Sums of squares for a spin-½ chain with XXZ, ZXX, XZ, ZX and YY terms

Each site n ∈ ℤ has a spin ½, with Pauli matrices Xₙ, Yₙ, Zₙ, and

H = Σₙ [XₙXₙ₊₁Zₙ₊₂ + ZₙXₙ₊₁Xₙ₊₂ − 0.75 (XₙZₙ₊₁ + ZₙXₙ₊₁) − 0.5 YₙYₙ₊₁].

Bound the ground-state energy per site, e, by writing H as a constant plus squares.

Bounds are rounded outwards (lower ones down, upper ones up), but values after ≈ are rounded to the nearest. Gaps come from the printed numbers.

Term by term, e ≥ −4. Anticommuting terms do better, with a term shared among its translates where that helps: (0.5X₁X₂Z₃ − 0.75X₁Z₂ + 0.5X₂X₃Z₄)² = 1.0625 and (Z₁X₂X₃ − 0.75Z₂X₃ − 0.5Y₃Y₄)² = 1.8125, so e ≥ −√1.0625 − √1.8125 ≥ −2.378.

A square A†A has a nonnegative mean, and a Pauli string's lies in [−1, 1]. Write ≃ for equality once summed over translates.
A = 6 − 2X₂Z₃ − 3Z₂X₃ − 3Y₃Y₄ + 4Z₁X₂X₃ has A†A = 74 − 24X₂Z₃ + 12Y₂Y₃ − 36Z₂X₃ − 36Y₃Y₄ + 48Z₁X₂X₃ ≃ 74 − 24X₁Z₂ − 24Y₁Y₂ − 36Z₁X₂ + 48Z₁X₂X₃.
B = 6 − 2X₂Z₃ + 2X₁X₂Z₃ + 3X₂X₃Z₄ + 3X₃X₄Z₅ has B†B = 62 − 8X₁ − 24X₂Z₃ + 24X₁X₂Z₃ + 36X₂X₃Z₄ + 36X₃X₄Z₅ ≃ 62 − 8X₁ − 24X₁Z₂ + 96X₁X₂Z₃.
The summand of H is then ≃ (1/48) A†A + (1/96) B†B − 35/16 + (1/12) X₁, so e ≥ −35/16 − 1/12 = −109/48 ≈ −2.2708.

A better choice:
C = 7 − X₂Z₃ − 3Z₂X₃ − 2Y₃Y₄ − 2Z₃X₄ + 5Z₁X₂X₃ has C†C = 92 − 14X₂Z₃ + 6Y₂Y₃ − 42Z₂X₃ + 8X₃Z₄ − 28Y₃Y₄ − 28Z₃X₄ + 4X₂X₄ + 70Z₁X₂X₃ ≃ 92 − 6X₁Z₂ − 22Y₁Y₂ − 70Z₁X₂ + 4X₁X₃ + 70Z₁X₂X₃.
D = 8 − 2X₂Z₃ − 2X₃Z₄ + 3X₁X₂Z₃ + 3X₂X₃Z₄ + 4X₃X₄Z₅ has D†D = 106 − 12X₁ − 12X₂ − 32X₂Z₃ − 32X₃Z₄ + 48X₁X₂Z₃ + 48X₂X₃Z₄ + 64X₃X₄Z₅ ≃ 106 − 24X₁ − 64X₁Z₂ + 160X₁X₂Z₃.
E = 5 + 2X₃ − 3X₂Z₃ − 3Y₃Y₄ + Z₃X₄ + 2Z₁X₂X₃ has E†E = 52 + 20X₃ + 8Z₁X₂ − 30X₂Z₃ − 6X₃Z₄ − 30Y₃Y₄ + 10Z₃X₄ − 6X₂X₄ + 20Z₁X₂X₃ ≃ 52 + 20X₁ − 36X₁Z₂ − 30Y₁Y₂ + 18Z₁X₂ − 6X₁X₃ + 20Z₁X₂X₃.
The summand of H is then ≃ 0.0121 C†C + 0.0062 D†D + 0.0075 E†E − 2.1604 − 0.0012 X₁ − 0.0106 X₁Z₂ − 0.0088 Y₁Y₂ − 0.038 Z₁X₂ − 0.0034 X₁X₃ + 0.008 X₁X₂Z₃ + 0.003 Z₁X₂X₃, so e ≥ −2.2334, after subtracting the sizes of the leftover strings.

Matrix-product states of bond dimension χ give e ≤ −1.937 (χ = 2), −1.962 (χ = 4) and −1.967 (χ = 8 to 32). From its unrounded means, the best has ⟨C†C⟩ = 9.64, ⟨D†D⟩ = 12.7 and ⟨E†E⟩ = 4.5. With their weights these contribute 0.117 + 0.079 + 0.034 = 0.230 to its excess of about 0.266 over −2.2334, and the leftover strings the rest. The best product state found has −1.494, which puts the correlation energy at about 0.473. Gaps to −1.967 below are fractions of that.

A semidefinite program finds the best squares built from all strings, of limited length, in a window of sites, with leftover terms of H bounded by their size:

most factors | most sites spanned | window | strings | e ≥ | gap | time
1 | 1 | 4 | 13 | −4 | 430% | 0.02 s
1 | 1 | 12 | 37 | −4 | 430% | 0.03 s
2 | 2 | 4 | 40 | −2.189 | 47% | 0.03 s
2 | 2 | 10 | 112 | −2.092 | 26% | 0.4 s
2 | 3 | 6 | 100 | −2.019 | 11% | 0.3 s
3 | 3 | 4 | 112 | −2.044 | 16% | 0.2 s
3 | 3 | 6 | 208 | −2.007 | 8.5% | 3 s
2 | 3 | 10 | 184 | −1.995 | 5.9% | 3 s

So −1.995 ≤ e ≤ −1.967. The lower bound comes from the row (2, 3, 10), by a separate certificate that is not printed. The row (2, 3, 6) falls from −2.019 to −2.033 when the squares may not use Xₙ anywhere, −2.026 without XₙZₙ₊₁, −2.026 without ZₙXₙ₊₁, −2.02501 without Zₙ, −2.024 without XₙYₙ₊₁, −2.024 without YₙXₙ₊₁, −2.023 without ZₙYₙ₊₁ and −2.023 without YₙZₙ₊₁. Other strings, which it uses no more than these, were not tested.

uncertified mean | best row's optimum | trial state
XₙXₙ₊₁Zₙ₊₂ | −0.484 | −0.457
ZₙXₙ₊₁Xₙ₊₂ | −0.484 | −0.457
XₙZₙ₊₁ | 0.516 | 0.540
ZₙXₙ₊₁ | 0.516 | 0.540
YₙYₙ₊₁ | 0.505 | 0.486
Xₙ | −0.545 | −0.600
XₙXₙ₊₂ | 0.301 | 0.345